A massless particle in the exponential well: local-energy bounds for a nonlocal operator

In the continuum in three dimensions (ħ = c = 1), H = |p| + V(r), where |p| = √(−∇²) and V = −10e^(−r). Bound the lowest level E for ℓ = 0 and ℓ = 1. Gaps are relative to the binding energy.

Bounds are rounded outwards (lower ones down, upper ones up). Gaps come from the printed numbers.

Dividing out r^ℓ turns each sector into the radial problem in D = 3 + 2ℓ dimensions. The kernel of |p| is negative off the diagonal, so Barta's inequality survives: E ≥ inf L, with L = V + (|p|ψ)/ψ, for any positive ψ. Take ψ = z^h Q(z), with z = a²/(a² + r²), h = (D + 1)/2 and a polynomial Q. Since z^h is the Poisson kernel, |p| acts on it by a derivative in a, and further derivatives give |p|z^(h+j) = z^h Tⱼ(z)/a, with T₀ = 2hz − 1 and Tⱼ₊₁ = Tⱼ + [Tⱼ/2 − (1 − z)(hTⱼ + zTⱼ′)]/(h + j). For each number of terms, a is chosen anew and linear programs choose Q, which is rounded to integers, and interval arithmetic proves each infimum. The tables show L at a few radii, the Ritz upper bound from the same functions, and the gap between the two bounds.

For ℓ = 0, D = 3, and the recursion starts with T₀ = −1 + 4z, T₁ = −1/4 − 2z + 6z², T₂ = −1/8 − z/2 − 3z² + 8z³ and T₃ = −5/64 − z/4 − 3z²/4 − 4z³ + 10z⁴.
- a = 0.5 and Q = 1 give L = V + (−2 + 8z) ≥ −4.27, tightest at r ≈ 0.72. This ψ has ⟨|p|⟩ = 3 and ⟨V⟩ ≈ −6.7369.
- a = 0.5 and Q = 9 − z give L = V + (−35 + 152z − 24z²)/(2Q) ≥ −4.19, tightest at r ≈ 0 and 0.72.
- a = 0.4 and Q = 10 − 14z + 7z² give L = V + (−295 + 2580z − 4200z² + 2240z³)/(16Q) ≥ −3.91, tightest at r ≈ 0.24 and 0.75.
- a = 0.5 and Q = 30 + 2z − 39z² + 28z³ give L = V + (−445 + 2056z + 1728z² − 6784z³ + 4480z⁴)/(8Q) ≥ −3.852, tightest at r ≈ 0.72.
- a = 0.5 and Q = 49 + 321z − 1224z² + 1977z³ − 1559z⁴ + 493z⁵ give L ≥ −3.8, tightest at r ≈ 0.23, 0.46 and 0.92.
terms | L(0.08) | L(0.25) | L(0.5) | L(1) | L(2.5) | lower | upper | gap | lower bound's time
1 | −3.43 | −3.39 | −4.07 | −4.08 | −2.51 | −4.27 | −3.736 | 14% | 6 ms
2 | −3.60 | −3.44 | −4.01 | −3.99 | −2.45 | −4.19 | −3.768 | 11% | 0.2 s
3 | −3.13 | −3.89 | −3.77 | −3.78 | −2.33 | −3.91 | −3.771 | 3.7% | 0.3 s
4 | −3.451 | −3.811 | −3.808 | −3.729 | −2.335 | −3.852 | −3.7734 | 2.1% | 0.3 s
6 | −3.515 | −3.796 | −3.798 | −3.794 | −3.003 | −3.8 | −3.7753 | 0.65% | 0.5 s
With up to eight terms Ritz reaches −3.7754, which leaves a gap of 0.65% of the binding energy, itself about 3.78.

For ℓ = 1, D = 5, and the recursion starts with T₀ = −1 + 6z, T₁ = −1/6 − 2z + 8z², T₂ = −1/16 − 3z/8 − 3z² + 10z³ and T₃ = −1/32 − 3z/20 − 3z²/5 − 4z³ + 12z⁴.
- a = 0.6 and Q = 1 give L = V + (−5 + 30z)/3 ≥ −2.71, tightest at r ≈ 1.1. This ψ has ⟨|p|⟩ = 25/6 and ⟨V⟩ ≈ −5.9781.
- a = 0.6 and Q = 3 − z give L = V + (−85 + 600z − 240z²)/(18Q) ≥ −2.53, tightest at r ≈ 1.1.
- a = 0.6 and Q = 28 − 43z + 23z² give L = V + (−5345 + 58890z − 99120z² + 55200z³)/(144Q) ≥ −2.035, tightest at r ≈ 1.0.
- a = 0.6 and Q = 45 − 78z + 56z² − 11z³ give L = V + (−5625 + 65064z − 125664z² + 96640z³ − 21120z⁴)/(96Q) ≥ −2.017, tightest at r ≈ 0.46 and 0.99.
- a = 0.6 and Q = 271 − 323z − 442z² + 1579z³ − 1576z⁴ + 559z⁵ give L ≥ −1.985, tightest at r ≈ 0.54 and 1.0.
terms | L(0.12) | L(0.4) | L(0.8) | L(1.5) | L(4) | lower | upper | gap | lower bound's time
1 | −0.92 | −1.45 | −2.56 | −2.52 | −1.63 | −2.71 | −1.811 | 46% | 7 ms
2 | −1.51 | −1.52 | −2.39 | −2.36 | −1.52 | −2.53 | −1.953 | 29% | 0.1 s
3 | −1.230 | −2.025 | −1.991 | −1.911 | −1.234 | −2.035 | −1.9692 | 3.3% | 0.2 s
4 | −1.391 | −2.002 | −1.999 | −1.876 | −1.206 | −2.017 | −1.9692 | 2.4% | 0.3 s
6 | −1.686 | −1.976 | −1.977 | −1.875 | −1.240 | −1.985 | −1.9700 | 0.76% | 0.5 s
With up to eight terms Ritz reaches −1.9702, which leaves a gap of 0.75% of the binding energy, itself about 1.97.

The step from ℓ = 0 to ℓ = 1 is between 1.790 and 1.830.